Sums of squares for the gap of a 6-state chain with a matrix-product ground state

On an infinite chain with the states |0⟩, |1⟩, |2⟩, |3⟩, |4⟩, |5⟩, Ω has amplitudes ⋯A(s₁)A(s₂)⋯, where
A(0) = [[0,0,0], [0,0,0], [2,0,0]]
A(1) = [[0,0,0], [1,0,0], [0,−1,0]]
A(2) = [[2,0,0], [0,−3,0], [0,0,−1]]
A(3) = [[0,2,0], [0,0,1], [0,0,0]]
A(4) = [[0,0,3], [0,0,0], [0,0,0]]
A(5) = [[0,0,0], [1,0,0], [0,1,0]]
In H = Σhᵢ, each h projects 2 adjacent sites on the kernel of their density matrix in Ω. Bound the bulk gap Δ.

All bounds are rounded outwards (lower ones down, upper ones up). The percentage width comes from the printed bounds.

The entries of A(s₁)A(s₂) give the 2-site states that occur in Ω:
(1,1): 4|22⟩ + 2|31⟩ + 2|35⟩ + 6|40⟩
(1,2): 4|23⟩ − 6|32⟩ − 3|41⟩ + 3|45⟩
(1,3): 6|24⟩ + 2|33⟩ − 3|42⟩
(2,1): 2|12⟩ − 3|21⟩ − 3|25⟩ + 2|30⟩ + 2|52⟩
(2,2): 2|13⟩ + 9|22⟩ − |31⟩ + |35⟩ + 2|53⟩
(2,3): 3|14⟩ − 3|23⟩ − |32⟩ + 3|54⟩
(3,1): 4|02⟩ − |11⟩ − |15⟩ − 2|20⟩ + |51⟩ + |55⟩
(3,2): 4|03⟩ + 3|12⟩ + |21⟩ − |25⟩ − 3|52⟩
(3,3): 6|04⟩ − |13⟩ + |22⟩ + |53⟩
They span 9 of 36 dimensions. Products of length 2 span all 3×3 matrices and 3 sites have exactly 9 zero-energy states. So on any longer stretch those differ only by their end indices, and Ω is the infinite chain's only one. The range of h, split into the parts P that it does not mix, is the orthogonal complement, spanned by these vectors:
P₁: |00⟩; |01⟩; |05⟩; |10⟩; |34⟩; |43⟩; |44⟩; |50⟩
P₂: |11⟩ − |15⟩; |11⟩ + |51⟩; |11⟩ + |55⟩; |15⟩ − |20⟩ − |51⟩; |02⟩ + |15⟩ + |20⟩ − |51⟩
P₃: |03⟩ − |12⟩ + |21⟩ − |25⟩ + |52⟩; |12⟩ + |21⟩ + |25⟩ + |30⟩ + |52⟩; |12⟩ − 2|30⟩ + |52⟩; 2|03⟩ − |12⟩ − |21⟩ + |25⟩ + |52⟩
P₄: |13⟩ + 2|31⟩ − 2|35⟩ + |53⟩; |13⟩ − |22⟩ − 2|31⟩ + |35⟩ + |40⟩ + 2|53⟩; |04⟩ + 3|13⟩ − 3|53⟩; 3|31⟩ + 3|35⟩ − 2|40⟩
P₅: |14⟩ − |54⟩; |41⟩ + |45⟩; 2|14⟩ + 3|23⟩ + 2|41⟩ − 2|45⟩ + |54⟩; |14⟩ + 3|32⟩ − 3|41⟩ + 3|45⟩
P₆: |24⟩ + 2|42⟩; |24⟩ − 3|33⟩

The transfer map E(X) = ΣA(s)XA(s)ᵀ is [[4,4,9], [2,9,1], [4,2,1]] on X₁₁,X₂₂,X₃₃, [[−6,2], [0,3]] on X₁₂,X₂₃ (likewise transposed) and −2 on X₁₃ (likewise transposed). From (x + 6)²(x + 2)²(x − 3)²(x − 12)(x² − 2x − 21) = 0 its top eigenvalue is λ = 12, with left eigenvector L = diag(1, 2, 1) and right R = diag(31, 26, 16). The next in modulus is −6, so the correlation length is 1.44.

One site has density matrix [[31,0,0,0,0,0], [0,22,0,0,0,9], [0,0,152,0,0,0], [0,0,0,34,0,0], [0,0,0,0,36,0], [0,9,0,0,0,22]]/297. A single mode Σₓe^(ikx)(Oₓ − ⟨O⟩)Ω is orthogonal to Ω, so Δ is at most its energy f/S, where f and S are the Fourier sums over all x of ⟨O₀†HOₓ⟩ and of the connected Cₓ = ⟨O₀†Oₓ⟩. Cₓ and S come from unrounded values. The 9 best distinct bounds from the |s⟩⟨t|, with k the best multiple of π/2 or π/3 for each O:
O | ⟨O⟩ | C₀, C₁, C₂ | f | k | S | Δ ≤
|0⟩⟨0| | 31/297 | 0.0935, −0.0109, 0.0152 | 0.06905 − (31/2673) cos k | 0 | 0.1113 | 0.517
|2⟩⟨0| | 0 | 31/297, −31/1782, 31/10692 | 0.1012 − 0.003666 cos k | π | 217/1485 | 0.718
|2⟩⟨1| | 0 | 2/27, −49/2376, 85/9504 | 0.0436 − 0.00721 cos k | π | 226/1485 | 0.334
|2⟩⟨2| | 152/297 | 0.250, 0.0694, 0.0300 | 0.2371 − 0.01656 cos k | 0 | 0.5056 | 0.437
|2⟩⟨3| | 0 | 34/297, −1/27, 61/2673 | 0.07707 − 0.006042 cos k | π | 0.2764 | 0.301
|2⟩⟨5| | 0 | 2/27, −49/2376, 7/352 | 0.0436 − 0.00148 cos k | π | 278/1485 | 0.241
|4⟩⟨2| | 0 | 152/297, −2/99, 1/297 | 0.656 + 0.203 cos k | π | 832/1485 | 0.809
|4⟩⟨3| | 0 | 34/297, 0, 0 | 0.11793 − 0.028849 cos k | 0 | 34/297 | 0.779
|4⟩⟨4| | 4/33 | 116/1089, −16/1089, 17/1089 | 0.0761 − (8/539) cos k | 0 | 380/3267 | 0.527
Optimizing a plane wave of one tensor B that replaces the A's on 1, 2 sites (45, 270 parameters, 0.2 s) gives Δ ≤ 0.128, 0.113 at k = π.

Lower bounds. Let εₘ be the least nonzero level of m consecutive terms with open ends. Terms more than 1 apart commute, so their products are ≥ 0, and ‖h‖ ≤ 1. Squaring the block and adding its translates, as Knabe did, then gives Δ ≥ (mεₘ − 1)/(m − 1), which no length below makes positive. More flexibly, a semidefinite program makes Σᵢⱼhᵢhⱼ/(m − |i − j|) − γΣhᵢ/m + Y⊗1 − 1⊗Y ≥ 0 on the block, where Y acts on the excited states of m − 1 terms, within each class of strings that they connect. Over all translates Y cancels and only distant products are missing, so H² ≥ γH and Δ ≥ γ.
m | largest matrix | εₘ ≥ | unknowns in Y | γ | seconds
2 | 36 | 0.0968 | 56 | fails (≈ −0.21) | 0.09
3 | 184 | 0.1085 | 2525 | 0.0853 | 9

What mattered at m = 3. Each version of that inequality is limited by a worst block state (uncertified), whose products at distance 0, 1, … add up to about the best γ, in units of its energy. With Y = 0 it has 15, 53, 32% of its energy on successive terms, whereas Y forces equal shares.
version | % of its energy in the leading parts of h | products by distance | γ
Y = 0 | P₅: 32, P₁: 26, P₄: 25, P₆: 13, the rest: 4 | 1.000, −1.357, 0.070 | none
no products beyond distance 1 | P₅: 25, P₄: 22, P₃: 20, P₆: 14, the rest: 19 | 1.000, −1.065 | none
full | P₅: 35, P₆: 19, P₄: 18, P₁: 12, the rest: 16 | 1.0000, −0.9799, 0.0652 | 0.0853
The best trial state puts 13, 2, 9, 16, 36, 24% of its energy in P₁, P₂, P₃, P₄, P₅, P₆.

So 0.0853 ≤ Δ ≤ 0.113, a width of 25% of the upper bound. A ring of 5 sites has gap 0.170 (uncertified), but these bounds are for the infinite chain.